Extending a lower bound as orbitals are added: 6 electrons in 6 orbitals of carbon suboxide with its C4–O5 bond stretched to 2.40 Å

Carbon suboxide (C₃O₂, SMILES O=C=C=C=O, with its heavy atoms numbered from the left), with its C4–O5 bond stretched from 1.16 to 2.40 Å. It lies along z. Bond lengths in Å: C2–C3, C3–C4 1.27. We keep 6 electrons in 6 localized RHF/6-31G* orbitals, and freeze the other 28. Filled in the mean field: 1 = sp(C4), 2 = πx(C2–C3–C4), 3 = πy(C2–C3–C4). Empty: 4 = πx*(C3–C4), 5 = πy*(C3–C4), 6 = pz(O5).

Let a_p and b_p remove an up and a down electron from orbital p, and E_pq = a_p†a_q + b_p†b_q. Then H = Σ h_pq E_pq + ½ Σ (pq|rs) (E_pq E_rs − δ_qr E_ps) is defined by these rounded integrals, with h_pq = h_qp and (pq|rs) = (qp|rs) = (rs|pq). Any others are set to zero. That can drop small repulsion integrals, apart from their mean field, which we add to h. With that and the rounding, this H is only a model of the active space. Energies are in millihartree.
h11 = −2412, h22 = −2379, h33 = −2379, h44 = −2211, h55 = −2211, h66 = −1142, h16 = 219, h24 = 72, h35 = 72
(11|11) = 634, (11|22) = 314, (11|33) = 314, (11|44) = 495, (11|55) = 495, (11|66) = 312, (22|22) = 453, (22|33) = 418, (22|44) = 413, (22|55) = 387, (22|66) = 163, (33|33) = 453, (33|44) = 387, (33|55) = 413, (33|66) = 163, (44|44) = 531, (44|55) = 486, (44|66) = 223, (55|55) = 531, (55|66) = 223, (66|66) = 780
(12|12) = 14, (13|13) = 14, (14|14) = 71, (15|15) = 71, (16|16) = 38, (23|23) = 17, (24|24) = 99, (25|25) = 10, (34|34) = 10, (35|35) = 99, (45|45) = 23, (46|46) = 4, (56|56) = 4
(11|16) = −77, (11|24) = −112, (11|35) = −112, (22|16) = −37, (22|24) = 48, (22|35) = 40, (33|16) = −37, (33|24) = 40, (33|35) = 48, (44|16) = −68, (44|24) = −65, (44|35) = −53, (55|16) = −68, (55|24) = −53, (55|35) = −65, (66|16) = 88, (66|24) = −37, (66|35) = −37
(12|14) = −29, (12|26) = −3, (12|46) = 7, (13|15) = −29, (13|36) = −3, (13|56) = 7, (14|26) = 6, (14|46) = −16, (15|36) = 6, (15|56) = −16, (16|24) = 19, (16|35) = 19, (23|25) = 4, (23|34) = 4, (23|45) = 13, (24|35) = 80, (25|34) = 10, (25|45) = −6, (34|45) = −6

We have numbered the empty orbitals roughly in order of falling occupation, from a preliminary diagonalization of the whole active space. We begin with orbitals 1 to 5, dropping every term of H that has another, and then bring back orbital 6. H, E₀, the operators and the sums over orbitals always refer to the orbitals kept so far.

E₀ is the lowest energy of this finite-basis H for 6 electrons with total spin 0. ⟨H⟩ is linear in the moments γ_pq = ⟨E_pq⟩ and Γ(pq|rs) = ⟨E_pq E_rs⟩ − δ_qr γ_ps, the spin-free one- and two-electron reduced density matrices (RDMs). As H is real, we can take the state to be real, with γ_pq = γ_qp and Γ(pq|rs) = Γ(rs|pq) = Γ(qp|sr). Minimizing ⟨H⟩ over all values of the moments that meet a chosen set of necessary conditions is a semidefinite program, and gives a lower bound (the variational 2-RDM method, or bootstrap).

Our operators are the excitations E_pq, the triplet excitations M_pq = √6 b_p†a_q, the singlet pairs S_pq = b_q a_p + b_p a_q, the triplet pairs T_pq = √6 a_q a_p, the hole pairs S† and T†, and c_p = √2 a_p and c†. The square roots only clear fractions. Averaging a state over all directions of its spin leaves γ and Γ unchanged, so we always do so, for trial states too. Then γ and Γ determine the averages of our operators' products. Normal ordering gives
⟨E_pq†E_rs⟩ = δ_pr γ_qs + Γ(qp|rs)
⟨M_pq†M_rs⟩ = 3δ_pr γ_qs − Γ(qp|rs) − 2Γ(qs|rp)
⟨S_pq†S_rs⟩ = Γ(pr|qs) + Γ(ps|qr)
⟨T_pq†T_rs⟩ = Γ(pr|qs) − Γ(ps|qr)
For holes, add 2δ_pq w_rs + 2δ_rs w_pq − δ_ps w_rq − δ_rq w_ps to each Γ(pq|rs), where w = δ − γ.

The N-representability conditions that we impose are:
- Sum rules, two for the number of electrons and one for the total spin: Σ γ_pp = 6, Σ_r Γ(pq|rr) = 5γ_pq and Σ_r Γ(pr|rq) = −γ_pq.
- Box bounds: 0 ≤ γ_pp ≤ 2, 0 ≤ Γ(pp|qq) ≤ 4, and any other γ is within ±1 and Γ within ±2.
- ⟨A†A⟩ ≥ 0 for each single operator A above.
- The square O†O has ⟨O†O⟩ ≥ 0 for every real combination O of the operators in a chosen basis, so that their moment matrix ⟨A†B⟩ is positive semidefinite. It has a block for each type of operator, and the constant 1 counts as type E. Complete blocks give the P (S, T), Q (S†, T†) and G (E, M) conditions.

This H is small enough to diagonalize, so we do that first. To make a trial state, we take the main kets of the exact lowest state, and optimize and round their amplitudes. This trial state, which we don't normalize, gives an upper bound. In its kets, pq creates the singlet pair a_p†b_q† + a_q†b_p†, and pp creates a_p†b_p†.
ψ = 100|11 22 33⟩ − 10|11 22 55⟩ − 10|11 33 44⟩ − 8|22 33 44⟩ − 8|22 33 55⟩ − 6|11 24 35⟩ − 2|11 22 35⟩ − 2|11 24 33⟩ − 2|11 24 55⟩ − 2|11 35 44⟩ + |11 23 45⟩ + |22 35 44⟩ + |22 44 55⟩ + |24 33 55⟩ + |33 44 55⟩
Its energy is U ≈ −8756.400, and its correlation energy, counted from its first ket, is 50. The orbitals hold 1.97, 1.96, 1.96, 0.05 and 0.05 electrons, each rounded separately. By the gap we mean U minus the lower bound, and by a gain or loss a rise or fall of the lower bound. We also solve with complete blocks beforehand, and use that bound and E₀ to judge our progress and decide when to stop.

We start with the operators that come nearest to annihilating ψ, those whose ⟨A†A⟩ in ψ is under 0.1 times its average over all states with this number and spin:
Block E: all but the constant, E11, E22, E33, E41, E42, E43, E51, E52 and E53
Block M: all but M41, M42, M43, M51, M52 and M53
Block S: all but S11, S12, S13, S22, S23 and S33
Block S†: all but S44†, S45† and S55†
Block T: all but T12, T13 and T23
Block T†: all but T25†, T34† and T45†
Block c: c4, c5
Block c†: c1†, c2†, c3†
The bound is then −9790.

At each step we look for single operators or small groups that would rule out the current minimizer, and shortlist them, mainly by cheap estimates that use ψ. We try each candidate by solving again, and keep the one that raises the bound most per operator. Those that we show or work through are picked afterwards: the winner, and a sample that favours large gains and violations. Choices are made before rounding, and ties or very near ties are broken arbitrarily. Gains, losses and computed bounds follow from the rounded gaps, so a very small gain or loss shows as zero. Moments, matrix entries, weights and other diagnostics are each rounded from unrounded values, so they can disagree in the last digits, or show as zero when small. Numbers are computed in floating point unless they are called proved. Proved bounds are rounded outwards, and the windows between them come from the printed numbers, as do percentages. By the minimizer we mean the optimal moments, taken near their analytic centre if they aren't unique.

In tables, O combines the new operators, and perhaps some already in the basis, so that its square has a negative average at the minimizer.

Steps 1 to 5, showing only what we keep:
step | gap | add | O | ⟨O†O⟩ | in ψ | gain
1 | 1034 | E42 | E24 + 0.6 E42 | −1.7 | 0.54 | 448
2 | 586 | S55† | S11† + S55† + 0.9 S33† | −12 | 2.7 | 321
3 | 265.3 | S44† | S11† + 0.6 S44† | −3.3 | 1.1 | 155.4
4 | 109.9 | S45† | S23† + 0.7 S45† | −2.9 | 0.74 | 49.6
5 | 60.3 | E53 | E24 + 0.3 E53 | −0.15 | 0.087 | 27.9

Step 6. The gap is 32.4. We try 22 candidates, and show 10.
add | O | ⟨O†O⟩ | in ψ | gain
1 | E24 + E35 + 0.4 E42 + 0.4 E53 + 0.5 | −0.35 | 0.36 | 9.9
E22 | E35 + 0.9 E24 + 0.4 E53 + 0.3 E22 + 0.3 E42 | −0.41 | 0.39 | 11.1
E33 | E24 + 0.9 E35 + 0.4 E42 + 0.3 E33 + 0.3 E53 | −0.41 | 0.39 | 11.1
E43 | E45 + 0.6 E54 + 0.5 E25 + 0.3 E32 + 0.1 E43 | −0.0092 | 0.085 | 0.2
E52 | E54 + 0.6 E45 + 0.5 E34 + 0.3 E23 + 0.1 E52 | −0.0092 | 0.085 | 0.2
M41 | M21 + 0.6 M12 − 0.1 M41 | −0.019 | 0.14 | 0.2
M42, M53 | M22 + 0.8 M33 + 0.6 M35 − 0.2 M53 − 0.15 M42 | −0.049 | 0.28 | 0.8
S11, S22 | S44 + 0.8 S55 + 0.3 S11 + 0.1 S22 | −0.089 | 0.13 | 0.5
S11, S22, S33 | S44 + S55 + 0.3 S11 + 0.1 S22 + 0.1 S33 | −0.15 | 0.10 | 1.5
T34† | T23† − 0.7 T34† | −0.18 | 0.032 | 7.5
We keep E22, which counts the electrons in πx(C2–C3–C4).

Steps 7 to 10, showing only what we keep:
step | gap | add | O | ⟨O†O⟩ | in ψ | gain
7 | 21.34 | E11 | E35 − 0.5 E11 + 0.5 E22 + 0.2 E42 | −0.077 | 0.046 | 13.96
8 | 7.38 | 1 | E24 − 0.5 E11 − 0.4 E44 + 0.14 E53 + 0.11 E42 + 1 | −0.0093 | 0.015 | 2.08
9 | 5.30 | T45† | T23† + 0.06 T45† | −0.024 | 0.0052 | 0.68
10 | 4.62 | T25†, T34† | T25† + T34† | −0.042 | 0.010 | 1.08

With 11 operators added, the gap is 3.54. We stop here, and accept this gap against the 2.288 that complete blocks would leave. We try removing each operator in turn, and drop 45 that add little. We keep these, with a gap of 3.59:
Block E: all but E12, E13, E14, E15, E21, E23, E31, E33, E41, E43, E51 and E52
Block M: M22, M23, M24, M32, M33, M35, M44, M45, M54, M55
Block S†: all but S12†, S13†, S14† and S15†
Block T†: all but T12†, T13†, T14† and T15†

The sum-of-squares certificate for the conditions that we chose, rounded to rational numbers and verified in exact arithmetic, proves E₀ ≥ −8759.99.

With the trial state, we have proved −8759.99 ≤ E₀ ≤ −8756.39, a window of 3.60, or 7.2% of ψ's correlation energy. Our earlier diagonalization gave E₀ ≈ −8756.82, so the lower bound is off by 3.17 and the upper by 0.43.

Now bring back orbital 6, pz(O5). That can lower E₀, so the last lower bound need not hold.

As before, we first diagonalize H, solve with complete blocks, and make a trial state:
ψ = 100|11 22 33⟩ − 10|11 22 55⟩ − 10|11 33 44⟩ − 8|22 33 44⟩ − 8|22 33 55⟩ − 6|11 24 35⟩ − 3|11 22 35⟩ − 3|11 24 33⟩ − 3|22 33 66⟩ − 2|11 24 55⟩ − 2|11 35 44⟩ + 2|16 22 33⟩ + |11 23 45⟩ + |12 33 46⟩ + |13 22 56⟩ − |16 22 35⟩ − |16 24 33⟩ + |22 35 44⟩ + |22 44 55⟩ + |24 33 55⟩ + |33 44 55⟩
Its energy is U ≈ −8759.348, and its correlation energy, counted from its first ket, is 53. The orbitals hold 1.97, 1.96, 1.96, 0.05, 0.05 and 0.00 electrons, each rounded separately.

With the basis that we have, the bound is −10769.

The dual solution is a certificate: it writes ⟨H⟩ as the bound plus nonnegative terms, such as weighted squares. A term's slack is its value in ψ, so the slacks add up to the gap and show where the bound, or ψ, falls short. In a tight certificate, an operator's square can therefore have a large weight only if the operator nearly annihilates ψ. A certificate's split into squares isn't unique, so squares that we quote in different places can come from different splits.

No operator in the basis acts on the new orbital yet. So for as long as box bounds account for over 30% of the gap, we try whole classes of operators that do, and keep the class that gains most per operator if it closes at least a fifth of the gap. The gap is 2010.
Terms with most slack, taking at most one from each block: 286(2 + Γ(16|66)) has 572.
The off-diagonal moments that lower the minimizer's energy most, relative to ψ, are Γ(16|66) = −2 (0.00 in ψ; coefficient 176 in ⟨H⟩, counting every term with this moment), Γ(11|16) = 2 (0.04 in ψ; coefficient −154 in ⟨H⟩), Γ(16|44) = 2 (0.00 in ψ; coefficient −136 in ⟨H⟩) and Γ(16|55) = 2 (0.00 in ψ; coefficient −136 in ⟨H⟩).
add | gain
E16, E26, E36, E46, E56 | 904
E16, E26, E36, E46, E56, E61, E62, E63, E64, E65, E66 | 1501
E61, E62, E63, E64, E65 | 754
M16, M26, M36, M46, M56 | 445
M16, M26, M36, M46, M56, M61, M62, M63, M64, M65, M66 | 1221
M61, M62, M63, M64, M65 | 238
S16, S26, S36, S46, S56, S66 | 820
S16†, S26†, S36†, S46†, S56†, S66† | 966
T16, T26, T36, T46, T56 | 217
T16†, T26†, T36†, T46†, T56† | 59
We keep E16, E26, E36, E46 and E56.

The gap is 1106.
Slack in each block or other part of the certificate, leaving out any that rounds to zero: box bounds 1065, single operators 12, E 18, M 1, S† 10.
Terms with most slack: 251(2 + Γ(16|66)) has 502.
Off the diagonal, the energy is lowered most by Γ(16|66) = −2 (0.00 in ψ; coefficient 176 in ⟨H⟩), Γ(16|33) = 2 (0.08 in ψ; coefficient −74 in ⟨H⟩), Γ(16|16) = −2 (−0.06 in ψ; coefficient 38 in ⟨H⟩) and Γ(14|64) = 2 (0.00 in ψ; coefficient −32 in ⟨H⟩).
add | gain
E61, E62, E63, E64, E65 | 91
E61, E62, E63, E64, E65, E66 | 597
M16, M26, M36, M46, M56 | 329
M16, M26, M36, M46, M56, M61, M62, M63, M64, M65, M66 | 738
M61, M62, M63, M64, M65 | 283
S16, S26, S36, S46, S56, S66 | 510
S16†, S26†, S36†, S46†, S56†, S66† | 590
T16, T26, T36, T46, T56 | 0
T16†, T26†, T36†, T46†, T56† | 0
We keep E61, E62, E63, E64, E65 and E66.

The gap is 509.
Slack by part: box bounds 463, single operators 10, E 22, M 1, S† 13.
Off the diagonal, the energy is lowered most by Γ(14|64) = 2 (0.00 in ψ; coefficient −32 in ⟨H⟩), Γ(15|65) = 2 (0.00 in ψ; coefficient −32 in ⟨H⟩) and Γ(14|46) = 2 (0.00 in ψ; coefficient −32 in ⟨H⟩).
add | gain
M16, M26, M36, M46, M56 | 155
M16, M26, M36, M46, M56, M61, M62, M63, M64, M65, M66 | 220
M61, M62, M63, M64, M65 | 131
S16, S26, S36, S46, S56, S66 | 15
S16†, S26†, S36†, S46†, S56†, S66† | 265
T16, T26, T36, T46, T56 | 0
T16†, T26†, T36†, T46†, T56† | 0
We keep S16†, S26†, S36†, S46†, S56† and S66†.

The gap is 244.4.
Slack by part: box bounds 215, single operators 5, E 12, M 1, S† 11.
Off the diagonal, the energy is lowered most by Γ(14|46) = 2 (0.00 in ψ; coefficient −32 in ⟨H⟩), Γ(15|56) = 2 (0.00 in ψ; coefficient −32 in ⟨H⟩), Γ(12|64) = −2 (0.00 in ψ; coefficient 14 in ⟨H⟩) and Γ(13|65) = −2 (0.00 in ψ; coefficient 14 in ⟨H⟩).
add | gain
M16, M26, M36, M46, M56 | 158.6
M16, M26, M36, M46, M56, M61, M62, M63, M64, M65, M66 | 209.6
M61, M62, M63, M64, M65 | 135.9
S16, S26, S36, S46, S56, S66 | 1.9
T16, T26, T36, T46, T56 | 0.0
T16†, T26†, T36†, T46†, T56† | 8.0
We keep M16, M26, M36, M46 and M56.

The gap is 85.8.
Terms with most slack: 12(2 + Γ(14|26)) has 24; 12(2 + Γ(15|36)) has 24.
Off the diagonal, the energy is lowered most by Γ(12|64) = −2 (0.00 in ψ; coefficient 14 in ⟨H⟩), Γ(13|65) = −2 (0.00 in ψ; coefficient 14 in ⟨H⟩), Γ(14|26) = −2 (0.00 in ψ; coefficient 12 in ⟨H⟩) and Γ(15|36) = −2 (0.00 in ψ; coefficient 12 in ⟨H⟩).
add | gain
M61, M62, M63, M64, M65 | 45.1
M61, M62, M63, M64, M65, M66 | 51.0
S16, S26, S36, S46, S56, S66 | 1.4
T16, T26, T36, T46, T56 | 0.0
T16†, T26†, T36†, T46†, T56† | 8.0
We keep M61, M62, M63, M64 and M65.

Step 1. The gap is 40.7. We try 29 candidates, and show 11.
Terms with most slack: the square of S11† − 0.45 S16† + 0.21 S22† + 0.21 S44† + … with weight 89 has 9; the square of E66 + 0.56 E16 + 0.32 E11 − 0.85 + … with weight 190 has 7.
(a) The minimizer has Γ(15|63) = 2 (0.00 in ψ; coefficient 12 in ⟨H⟩), Γ(13|65) = −2 (0.00 in ψ; coefficient 14 in ⟨H⟩), Γ(11|66) = 0.05, Γ(16|61) = 0.03, Γ(33|55) = 0.03 and Γ(35|53) = 0.02. For O = T16 + T35,
⟨O†O⟩ = [Γ(11|66) − Γ(16|61)] + [Γ(33|55) − Γ(35|53)] + 2[Γ(13|65) − Γ(15|63)] = 0.02 + 0.01 − 8.00 = −7.97, against 0.03 in ψ.
Adding T16 and T35 gains 3.9.
(b) The minimizer has Γ(14|62) = 2 (0.00 in ψ; coefficient 12 in ⟨H⟩) and Γ(12|64) = −2 (0.00 in ψ; coefficient 14 in ⟨H⟩). For A = T16† and B = T24†,
⟨A†A⟩ = 6 − 3γ11 − 3γ66 + Γ(11|66) − Γ(16|61) = 0.10
⟨A†B⟩ = Γ(12|64) − Γ(14|62) = −4, ⟨B†B⟩ = 6 − 3γ22 − 3γ44 + Γ(22|44) − Γ(24|42) = 0.00
So O = A + B has ⟨O†O⟩ = −7.9, against 0.07 in ψ.
Adding T16† gains 7.9.
Gains from other candidates: E13 → 4.0; E14 → 3.9; E21 → 4.1; E31 → 4.0; M12 → 3.7; M15 → 3.7; M21 → 3.7; M31 → 3.7; T16, T24 and T35 → 7.9.
We keep T16†, which puts a triplet pair into sp(C4) and pz(O5). Since T16† puts an electron into the nearly full sp(C4), it nearly annihilates ψ, and its square averages to only 0.077 there. The new certificate has T16† in the square of T24† + T35† + 0.15 T16†, with weight 3.4.

Step 2. The gap is 32.8. We try 29 candidates, and show 10.
(a) The minimizer has Γ(14|26) = −0.26 (0.00 in ψ; coefficient 12 in ⟨H⟩) and Γ(16|16) = −0.22 (−0.06 in ψ; coefficient 38 in ⟨H⟩). For A = M24, B = M16, C = M42 and D = M61,
⟨A†A⟩ = 3γ44 − 2Γ(22|44) − Γ(24|42) = 0.12
⟨A†B⟩ = −2Γ(12|46) − Γ(16|42) = 0.074, ⟨B†B⟩ = 3γ66 − 2Γ(11|66) − Γ(16|61) = 0.15
⟨A†C⟩ = −3Γ(24|24) = 0.80, ⟨B†C⟩ = −2Γ(14|26) − Γ(16|24) = 0.63, ⟨C†C⟩ = 3γ22 − 2Γ(22|44) − Γ(24|42) = 5.69
⟨A†D⟩ = −2Γ(14|26) − Γ(16|24) = 0.63, ⟨B†D⟩ = −3Γ(16|16) = 0.65, ⟨C†D⟩ = −2Γ(12|46) − Γ(16|42) = 0.07, ⟨D†D⟩ = 3γ11 − 2Γ(11|66) − Γ(16|61) = 5.52
So O = A + 0.7B − 0.2C − 0.2D has ⟨O†O⟩ = −0.18, against 0.23 in ψ.
Adding M42 gains 2.1.
(b) The minimizer has Γ(12|41) = 0.11 (0.04 in ψ; coefficient −58 in ⟨H⟩) and Γ(11|22) = 3.72 (3.86 in ψ). For A = S12† and B = S14†,
⟨A†A⟩ = 2 − γ11 − γ22 + Γ(11|22) + Γ(12|21) = 0.02
⟨A†B⟩ = −γ24 + Γ(11|24) + Γ(12|41) = 0.083, ⟨B†B⟩ = 2 − γ11 − γ44 + Γ(11|44) + Γ(14|41) = 0.04
So O = A − 0.9B has ⟨O†O⟩ = −0.10, against 0.010 in ψ.
Adding S12† and S14† gains 1.0, and separately they gain 0.2 and 0.0.
(c) The minimizer has γ11 = 1.883 (1.97 in ψ), Γ(12|41) = 0.114 (0.04 in ψ; coefficient −58 in ⟨H⟩), γ44 = 0.08, Γ(11|11) = 1.883, Γ(11|24) = −0.08, Γ(22|44) = 0.06 and Γ(24|42) = 0.00. For O = M11 + 0.7 M24,
⟨O†O⟩ = [3γ11 − 3Γ(11|11)] + 0.49[3γ44 − 2Γ(22|44) − Γ(24|42)] − 1.4[Γ(11|24) + 2Γ(12|41)] = 0.000 + 0.059 − 0.207 = −0.148, against 0.038 in ψ.
Adding M11 gains 6.0.
Gains from other candidates: E14 → 0.0; E21 → 0.3; M14 → 0.0; M15 and M51 → 0.2; M42 and M53 → 4.5; M66 → 6.0; S11 and S66 → 3.1.
We keep M11, which flips the spin in sp(C4).

Step 3. The gap is 26.82. We try 30 candidates.
Slack by part: box bounds 0.1, single operators 1.7, E 9.9, M 7.5, S† 7.1, T† 0.5.
Off the diagonal, the energy is lowered most by Γ(11|16) = 0.14 (0.04 in ψ; coefficient −154 in ⟨H⟩), Γ(16|22) = 0.29 (0.08 in ψ; coefficient −74 in ⟨H⟩) and Γ(16|33) = 0.26 (0.08 in ψ; coefficient −74 in ⟨H⟩).
As a check, we then solve for each operator not yet in block E, with these gains: E12 → 0.01; E13 → 0.01; E14 → 0.00; E15 → 0.01; E21 → 0.30; E23 → 0.52; E31 → 0.07; E33 → 0.00; E41 → 0.19; E43 → 0.04; E51 → 0.15; E52 → 0.06.
And for each not yet in block M: M12 → 0.00; M13 → 0.00; M14 → 0.00; M15 → 0.00; M21 → 0.01; M25 → 0.00; M31 → 0.00; M34 → 0.00; M41 → 0.00; M42 → 2.97; M43 → 0.00; M51 → 0.00; M52 → 0.00; M53 → 3.24; M66 → 0.00.
And for each not yet in block S†: S12† → 0.31; S13† → 0.19; S14† → 0.12; S15† → 0.00.
The best of these is also the best of our candidates. We keep M53, which moves an electron from πy(C2–C3–C4) to πy*(C3–C4) and flips its spin. To see why M35 and M53 go together, note that M35|11 22 55⟩ = −M53|11 22 33⟩. These kets have amplitudes −10 and 100 in ψ, so they cancel in M35 − 0.1 M53. Its square averages to 0.0079 in ψ, against 0.063 for M35 alone. The new certificate has M53 in the square of M35 + 0.86 M24 − 0.55 M22 − 0.14 M53 + …, with weight 29, and its cross terms with M53 supply 24 of the coefficient 99 of Γ(35|35) in ⟨H⟩.

Step 4. The gap is 23.58. We try 31 candidates, and show 13.
Terms with most slack: the square of S11† − 0.45 S16† + 0.25 S22† + 0.18 S44† + … with weight 102 has 6; the square of E66 + 0.53 E16 + 0.24 E11 − 0.69 + … with weight 233 has 5; the square of M35 + 0.9 M24 − 0.55 M22 + 0.34 M55 + … with weight 23 has 4.5.
(a) The minimizer has Γ(12|46) = −0.06 (−0.01 in ψ; coefficient 14 in ⟨H⟩) and Γ(26|46) = −0.026 (0.000 in ψ; coefficient 0 in ⟨H⟩). For A = E12, B = E26 and C = E64,
⟨A†A⟩ = γ22 + Γ(12|21) = 0.058
⟨A†B⟩ = Γ(12|62) = −0.018, ⟨B†B⟩ = γ66 + Γ(26|62) = 0.038
⟨A†C⟩ = Γ(12|46) = −0.062, ⟨B†C⟩ = Γ(26|46) = −0.026, ⟨C†C⟩ = γ44 + Γ(46|64) = 0.095
So O = A + 0.9B + 0.8C has ⟨O†O⟩ = −0.019, against 0.048 in ψ.
Adding E12 gains 0.01.
(b) The minimizer has Γ(14|26) = −0.34 (0.00 in ψ; coefficient 12 in ⟨H⟩). For A = M24, B = M16, C = M42 and D = M61,
⟨A†A⟩ = 3γ44 − 2Γ(22|44) − Γ(24|42) = 0.15
⟨A†B⟩ = −2Γ(12|46) − Γ(16|42) = 0.104, ⟨B†B⟩ = 3γ66 − 2Γ(11|66) − Γ(16|61) = 0.11
⟨A†C⟩ = −3Γ(24|24) = 0.83, ⟨B†C⟩ = −2Γ(14|26) − Γ(16|24) = 0.77, ⟨C†C⟩ = 3γ22 − 2Γ(22|44) − Γ(24|42) = 5.69
⟨A†D⟩ = −2Γ(14|26) − Γ(16|24) = 0.77, ⟨B†D⟩ = −3Γ(16|16) = 0.50, ⟨C†D⟩ = −2Γ(12|46) − Γ(16|42) = 0.10, ⟨D†D⟩ = 3γ11 − 2Γ(11|66) − Γ(16|61) = 5.59
So O = A + 0.8B − 0.2C − 0.2D has ⟨O†O⟩ = −0.20, against 0.23 in ψ.
Adding M42 gains 2.98.
Gains from other candidates: E13 → 0.00; E14 → 0.03; E15 → 0.00; E21 → 0.30; M14 → 0.00; M15 → 0.00; M21 → 0.04; M51 → 0.00; S11, S16 and S44 → 0.00; S16 and S66 → 3.62; S12† → 0.50.
We keep M42, which moves an electron from πx(C2–C3–C4) to πx*(C3–C4) and flips its spin. Note that M24|11 33 44⟩ = −M42|11 22 33⟩. These kets have amplitudes −10 and 100 in ψ, so they cancel in M24 − 0.1 M42. Its square averages to 0.0079 in ψ, against 0.063 for M24 alone. The new certificate has M42 in the square of M24 + 0.94 M35 + 0.46 M11 − 0.13 M42 + …, with weight 23, and its cross terms with M42 supply 18 of the coefficient 99 of Γ(24|24) in ⟨H⟩.

Step 5. The gap is 20.60. We try 29 candidates, and show 7.
add | O | ⟨O†O⟩ | in ψ | gain
E21 | E21 + 0.7 E46 + 0.6 E26 | −0.064 | 0.029 | 0.21
E31 | E31 + 0.7 E56 | −0.026 | 0.029 | 0.09
E43 | E34 + 0.06 E43 | −0.0024 | 0.013 | 0.03
M14 | M46 + 0.6 M14 | −0.070 | 0.039 | 0.00
M14, M41 | M46 + 0.8 M14 − 0.2 M41 | −0.22 | 0.092 | 0.01
M41 | M26 − 0.9 M64 − 0.1 M41 | −0.039 | 0.17 | 0.00
S16, S66 | S66 + 0.7 S16 | −0.073 | 0.0026 | 3.60
We keep S16 and S66. Since S16 takes an electron from the nearly empty pz(O5), it nearly annihilates ψ, and its square averages to only 0.0049 there. The new certificate has S16 in the square of S66 + 0.38 S16, with weight 120.

Steps 6 and 7, showing only what we keep:
step | gap | add | O | ⟨O†O⟩ | in ψ | gain
6 | 17.00 | S11 | S66 + 0.07 S11 | −0.013 | 0.0068 | 0.61
7 | 16.39 | S22, S33, S44, S55 | S44 + S55 + 0.2 S11 + 0.2 S22 + 0.2 S33 | −0.27 | 0.10 | 2.67

With 38 operators added, the gap is 13.72. We stop here, and accept this gap against the 8.97 that complete blocks would leave. We try removing each operator in turn, and drop 29 that add little. We keep these, with a gap of 14.21:
Block E: 1, E11, E16, E22, E24, E25, E32, E34, E35, E42, E44, E45, E53, E54, E55, E61, E66
Block M: M11, M16, M24, M35, M42, M44, M53, M55, M61
Block S: S11, S16, S22, S33, S44, S55, S66
Block S†: S11†, S16†, S22†, S23†, S24†, S33†, S35†, S44†, S45†, S55†, S66†
Block T†: T16†, T23†, T24†, T25†, T35†, T45†

The sum-of-squares certificate for the conditions that we chose, rounded to rational numbers and verified in exact arithmetic, proves E₀ ≥ −8773.56. These are some of its main squares:
weight | operator | slack
172 | E24 − 0.64 E11 + 0.57 E35 + 1.48 + … | 1.9
122 | S11† − 0.18 S16† − 0.12 S24† − 0.12 S35† + … | 1.1
105 | E35 − 0.31 E11 − 0.24 E55 + 0.37 + … | 0.6
30 | M35 + 0.76 M24 + 0.39 M55 + 0.33 M44 + … | 1.7
17 | S55 + 0.94 S44 − 0.32 S16 + 0.23 S11 + … | 0.6

With the trial state, we have proved −8773.56 ≤ E₀ ≤ −8759.34, a window of 14.22, or 27% of ψ's correlation energy. Our earlier diagonalization gave E₀ ≈ −8760.47, so the lower bound is off by 13.09 and the upper by 1.13.

Here is a summary, with the gaps that complete blocks would leave, alone and with the T1 and T2 conditions (⟨O†O + OO†⟩ ≥ 0 for every cubic O):
orbitals | operators kept | gap | with P, Q and G | with T1 and T2 too
5 | 41 | 3.59 | 2.288 | 0.470
6 | 50 | 14.21 | 8.97 | 1.242